Can H₇⁶⁺ as a piece of the simple cubic lattice hold together at any size?

Nuclei 1–7, each of charge 1, are fixed at (0,0,1), (0,1,1), (1,0,1), (1,1,0), (1,1,1), (2,1,0) and (2,1,1), in units of a. An electron in ℝ³, at distances r₁, …, r₇ from them, has H = −½Δ − 1/r₁ − … − 1/r₇ in atomic units. Does its ground energy E(a), plus the nuclear repulsion, ever fall below hydrogen's −0.5? If the charges are multiplied by t, below which t* does some size fall under the scaled atom's −0.5t²?

Bounds are rounded outwards (lower ones down, upper ones up), with coefficients of −1/a² rounded up and sizes after "up to" rounded down. The gap comes from the printed bounds.

The point group C₂ makes the sites within {1,6}, {2,7} and {3,4} equivalent. The repulsion is u/a with u = 8/1 + 7/1.41 + 2/1.73 + 1/2 + 2/2.24 + 1/2.45, which with exact distances is between 15.9 and 16.0. So H₇⁶⁺ can be bound only where B = a(−0.5 − E) exceeds u.

Large a. For any vector field F, ‖∇ψ + Fψ‖² ≥ 0 shows that E is above the least value of W = potential + ½div F − ½F². Take F radial, of size Z(1 − r²/(0.5a)²), within 0.5a of each nucleus Z, and zero elsewhere. There the other charges Z′, at distances xa, attract by at most Φ/a + Gr/a², with Φ = Σ Z′/x and G = Σ Z′/(x(x − 0.5)). So W ≥ −Z²/2 − Φ/a − Gr/a² + (Z²r²/2 − 2Zr)/(0.5a)². Minimizing over r leaves −Z²/2 − Φ/a − (2 + 0.25G/Z)²/(0.5a²). Outside, W is harmonic, and it jumps up on leaving a sphere, so it is no lower. With exact distances and Φ and G rounded up, E is above the least of these:
site 1: Φ = 2/1 + 1/1.41 + 1/1.73 + 1/2.24 + 1/2.45 ≈ 4.14 and G = 2/(1×0.5) + 1/(1.41×0.914) + 1/(1.73×1.23) + 1/(2.24×1.74) + 1/(2.45×1.95) ≈ 5.71, giving −0.5 − 4.14/a − 23.5/a²;
site 2: Φ = 2/1 + 2/1.41 + 1/2 + 1/2.24 ≈ 4.37 and G = 2/(1×0.5) + 2/(1.41×0.914) + 1/(2×1.5) + 1/(2.24×1.74) ≈ 6.14, giving −0.5 − 4.37/a − 25/a²;
site 3: Φ = 2/1 + 3/1.41 + 1/1.73 ≈ 4.7 and G = 2/(1×0.5) + 3/(1.41×0.914) + 1/(1.73×1.23) ≈ 6.79, giving −0.5 − 4.7/a − 27.4/a²;
site 5: Φ = 4/1 + 2/1.41 ≈ 5.42 and G = 4/(1×0.5) + 2/(1.41×0.914) ≈ 9.55, giving −0.5 − 5.42/a − 38.6/a².

Small a. E rises with a (Lieb–Simon) from the united atom's −24.5, so B ≤ u up to a = 15.9/24 ≥ 0.66. Birman–Schwinger floors carry that on. They keep 2 shells of Sturmians a site, and overstate the attraction by giving all later shells the next one's strength, 1/3:
E(0.66) ≥ −7.94 covers a ≤ 15.9/7.44, so up to 2.1.
E(2.1) ≥ −4.59 covers a ≤ 15.9/4.09, so up to 3.8.
From 3.8 on, the large-a formula gives B ≤ 15.6 ≤ 15.9. So no size of this H₇⁶⁺ is bound. With 1 shell the steps only get to 2.1. It takes 2 steps with 2 shells (50 ms) and 2 steps with 3 shells (50 ms).

Charges times t, at size a/t, have t² times the energy and t³ times the repulsion, so t* = sup B/u. (Below it the cluster beats one atom and bare nuclei, though it may still break up in other ways.) The floors below use 9 shells, or where starred Neumann bracketing with a sphere around each nucleus. Between rows E rises, and a²E lies above its chord, being a minimum of functions linear in a. That gives a ceiling on B throughout the stretch from the row before. The last column, from Gaussians, is uncertified.
a | E ≥ | B ≤ | B ≤, throughout | B ≈
0.5 | −9.289 | 4.40 | 4.65 | 4.39
1 | −5.724 | 5.23 | 5.23 | 5.22
1.5 | −4.187 | 5.54 | 5.54 | 5.52
2 | −3.326 | 5.66 | 5.66 | 5.64
2.5 | −2.776 | 5.69 | 5.70 | 5.67
3 | −2.396 | 5.69 | 5.71 | 5.66
4 | −1.915 | 5.66 | 5.72 | 5.58
5 | −1.641 | 5.71 | 5.72 | 5.51
6 | −1.481 | 5.89 | 5.89 | 5.46
8 | −1.335 | 6.68 | 6.68 | 5.43
10 | −1.291 | 7.91 | 7.91 | 5.42
12 | −1.185* | 8.22 | 8.22 | 5.42
15 | −1.010* | 7.65 | 8.22 | 5.42
Beyond 15, the large-a formula gives B ≤ 8. At a = 2.5 a Sturmian trial function has E ≤ −2.757, so B reaches 5.64. The ceiling 8.22 comes from 12 ≤ a ≤ 15, where B is really about 5.42, so most of the slack there is in the floors. So 5.64/16 ≤ t* ≤ 8.22/15.9, or t* is in [0.352, 0.517], a gap of 47% of the lower end.